Two protons and six neutrons in the 0h11/2 shell with pairing and a quadrupole force: bounds on the lowest I = 1, T = 2 level

Two protons and six neutrons occupy one j = 11/2 orbit, a finite basis of 24 states. In MeV,
H = −3 n₀ − 0.92 n₁ − 0.76 n₂ − 0.53 n₃ − 0.27 n₄ + 0.01 n₅ + 0.26 n₆ + 0.44 n₇ + 0.51 n₈ + 0.4 n₉ + 0.05 n₁₀ − 0.6 n₁₁,
where n_J counts the pairs of angular momentum J = 0, …, 11 (isospin 1 for even J, 0 for odd). The pair energies are those of a quadrupole–quadrupole attraction, rounded, with a further 2 MeV of attraction for J = 0. Bound E, the lowest of the 45 levels with total spin I = 1 and isospin T = 2.

Bounds are rounded outwards (lower ones down, upper ones up), and the certificate's collected terms down. Gaps and percentages come from the printed numbers.

⟨H⟩ depends only on the mean n_J ≥ 0, so minimizing it under any conditions that every state obeys bounds E from below. There are 8·7/2 = 28 pairs, so E ≥ 28·(−3) = −84. Written as a sum over pairs, T² fixes Y = n₀ + n₂ + n₄ + n₆ + n₈ + n₁₀ at T(T + 1)/2 + 3·8·6/8 = 21. Likewise I² fixes X = 2 n₁ + 6 n₂ + 12 n₃ + 20 n₄ + 30 n₅ + 42 n₆ + 56 n₇ + 72 n₈ + 90 n₉ + 110 n₁₀ + 132 n₁₁ at I(I + 1) + 8·6·j(j + 1) = 2 + 1716 = 1718. These sum rules give −45.19, at n₀ = 758/55, n₁₀ = 397/55 and n₁₁ = 7.

The square of the rank-k multipole operator (k = 2, …, 11) can't be negative. Recoupled into pairs, it is G_k = 8 + 2 Σ R_k(J) n_J ≥ 0, with R_k(J) = −12(−1)^J{11/2 11/2 J; 11/2 11/2 k} (a 6j symbol). The isovector one (k ≥ 1) is G′_k = 24 + 2 (Σ_(J even) − 3 Σ_(J odd)) R_k(J) n_J ≥ 0. The SO(5) quasi-spin Casimir gives n₀ = [(8 − v)(22 − v)/4 + t(t + 1) − 6]/12 at seniority v and reduced isospin t. State counting allows (v, t) = (4, 1), (6, 2), (6, 1) and (8, 2), with n₀ = 7/6, 2/3, 1/3 and 0, so n₀ ≤ 7/6.

Of these 22 inequalities the minimum violates twelve. Each step imposes the violated one that raises the bound most. Only the closest runners-up are named, and bounds come from the unrounded minima.
1. Imposing n₀ ≤ 7/6 gives E ≥ −17.52, at n₀ = 7/6, n₂ ≈ 13.34, n₁₀ ≈ 6.49 and n₁₁ = 7. In its place, G₅ (which was −23) would give −25.20, G₃ (which was −21) would give −27.67 and G₁₁ (which was −20) would give −29.35.
2. G₃ = 8 − (6006 n₀ + 4998 n₁ + 3198 n₂ + 1006 n₃ − 1058 n₄ − 2450 n₅ − 2730 n₆ − 1722 n₇ + 294 n₈ + 2358 n₉ + 2574 n₁₀ − 2178 n₁₁)/3003 is −9.03 there. Imposing G₃ ≥ 0 gives E ≥ −15.05, at n₀ = 7/6, n₂ ≈ 7.72, n₄ ≈ 6.50, n₁₀ ≈ 5.62 and n₁₁ = 7. In its place, G₁₁ (which was −10) would give −15.26, G′₁ (which was −31) would give −16.03 and G′₃ (which was −13) would give −16.28.
3. G′₁ = 24 − (286 n₀ − 834 n₁ + 262 n₂ − 714 n₃ + 206 n₄ − 498 n₅ + 118 n₆ − 186 n₇ − 2 n₈ + 222 n₉ − 154 n₁₀ + 726 n₁₁)/143 is −31.3 there. Imposing G′₁ ≥ 0 gives E ≥ −12.30, at n₀ = 7/6, n₁ = 28/13, n₂ ≈ 2.17, n₄ ≈ 9.80, n₁₀ ≈ 7.86 and n₁₁ = 63/13. In its place, G₁₁ (which was −6.0) would give −13.24.
4. G₁₀ = 8 + (58786 n₀ − 31654 n₁ − 3230 n₂ + 25194 n₃ − 28101 n₄ + 19551 n₅ − 9709 n₆ + 3535 n₇ − 931 n₈ + 169 n₉ − 19 n₁₀ + n₁₁)/29393 is −1.60 there. Imposing G₁₀ ≥ 0 gives E ≥ −12.26, at n₀ = 7/6, n₁ ≈ 1.5773, n₂ ≈ 2.6147, n₃ ≈ 0.62463, n₄ ≈ 9.2860, n₁₀ ≈ 7.9327 and n₁₁ ≈ 4.7981. In its place, G′₄ (which was −3.1) would give −12.27.
5. G₄ = 8 + (6006 n₀ + 4326 n₁ + 1614 n₂ − 1058 n₃ − 2593 n₄ − 2345 n₅ − 525 n₆ + 1659 n₇ + 2373 n₈ + 333 n₉ − 2871 n₁₀ + 1089 n₁₁)/3003 is −0.0715 there. Imposing G₄ ≥ 0 gives E ≥ −12.26, at n₀ = 7/6, n₁ ≈ 1.59, n₂ ≈ 2.63, n₃ ≈ 0.610, n₄ ≈ 9.24, n₆ ≈ 0.0419, n₁₀ ≈ 7.92 and n₁₁ ≈ 4.80.
Now all 22 hold. For a certificate, subtract the conditions with rounded multipliers, collect terms, and give all 28 pairs the lowest coefficient:
H ≥ H − 2.09 (7/6 − n₀) − 0.408 G₃ − 0.117 G′₁ − 0.0529 G₁₀ − 0.117 G₄ − 0.846 (Y − 21) − 0.00532 (X − 1718)
≥ 17.0362 − 1.0458 n₀ − 1.0456 n₁ − 1.0462 n₂ − 1.0455 n₃ − 1.0460 n₄ − 0.8338 n₅ − 1.0459 n₆ − 0.3151 n₇ − 0.7716 n₈ + 0.4099 n₉ − 1.0456 n₁₀ − 1.0466 n₁₁
≥ 17.0362 − 28·1.0466 ≥ −12.27. The unrounded certificate, which isn't printed, proves the stronger −12.26.
Leaving out one group at a time, the linear program falls to −15.59 without the odd-rank G_k, to −15.43 without seniority, to −13.24 without the G′_k and to −12.27 without the even-rank G_k.

Trial states in this sector bound E from above. One of greatest G₂, with n_J ≈ 0.69, 0.58, 3.40, 0.93, 4.04, 1.01, 3.39, 0.45, 3.29, 1.02, 6.19, 3.01, gives E ≤ −5.08. The best I = 1, T = 2 vector in 3,015 determinants (0.6 s), with n_J ≈ 0.93, 0.52, 3.38, 0.83, 3.72, 1.03, 3.41, 0.61, 3.40, 1.13, 6.16, 2.88, gives E ≤ −5.34. The best vector's excess of 6.93 MeV over −12.27 comes from the certificate's terms (multiplier times value in the unrounded state), led by 1.4565·1.13 for n₉ (24%), 0.117·9.66 for G′₁ (16%), 0.408·2.58 for G₃ (15%), 0.275·3.40 for n₈ (13%) and 0.117·5.81 for G₄ (10%).

For O of the form a†a†a† (T1) or a†a†a (T2), the three-body terms of O†O + OO† ≥ 0 cancel, which leaves 61 matrix conditions on the n_J, of size ≤ 12. Step 5 violates 22, above all T2 at rank 17/2 and isospin 1/2. That one implies 33 n₀ − 15 n₁ − 12 n₂ + 41 n₃ − 21 n₄ + 42 n₅ + 27 n₆ + 18 n₇ + 24 n₈ + 7 n₉ − 11 n₁₀ + 16 n₁₁ ≥ 0, where step 5 has −195, and this cut alone gives −11.70. With all 61, a minimum (uncertified) has n_J ≈ 1.17, 0.69, 3.84, 1.32, 4.40, 0.64, 3.15, 0.00, 1.41, 0.29, 7.04, 4.06.
conditions | E ≥ | gap | time
sum rules | −45.19 | 660% | <1 ms
linear program | −12.26 | 115% | 2 ms
+ T1 | −12.26 | 115% | 30 ms
+ T2 | −9.37 | 67% | 90 ms
Gaps to the upper bound are shares of the 6.04 MeV of binding below 0.70, the mean energy of all T = 2 states. So −9.37 ≤ E ≤ −5.34 MeV, with the lower bound from the T2 row, whose own certificate isn't printed.

For 8 nucleons and I = 1, each isospin has its own value of Y, and so its own two lower bounds and upper bound:
T | levels | linear program | + T1, T2 | E ≤
0 | 44 | −13.42 | −10.47 | −4.93
1 | 107 | −15.76 | −12.64 | −8.42
2 | 45 | −12.26 | −9.37 | −5.34
3 | 13 | −10.09 | −7.51 | −2.59
The best trial state has T = 1, but these figures don't exclude T = 0 or 2 as the lowest.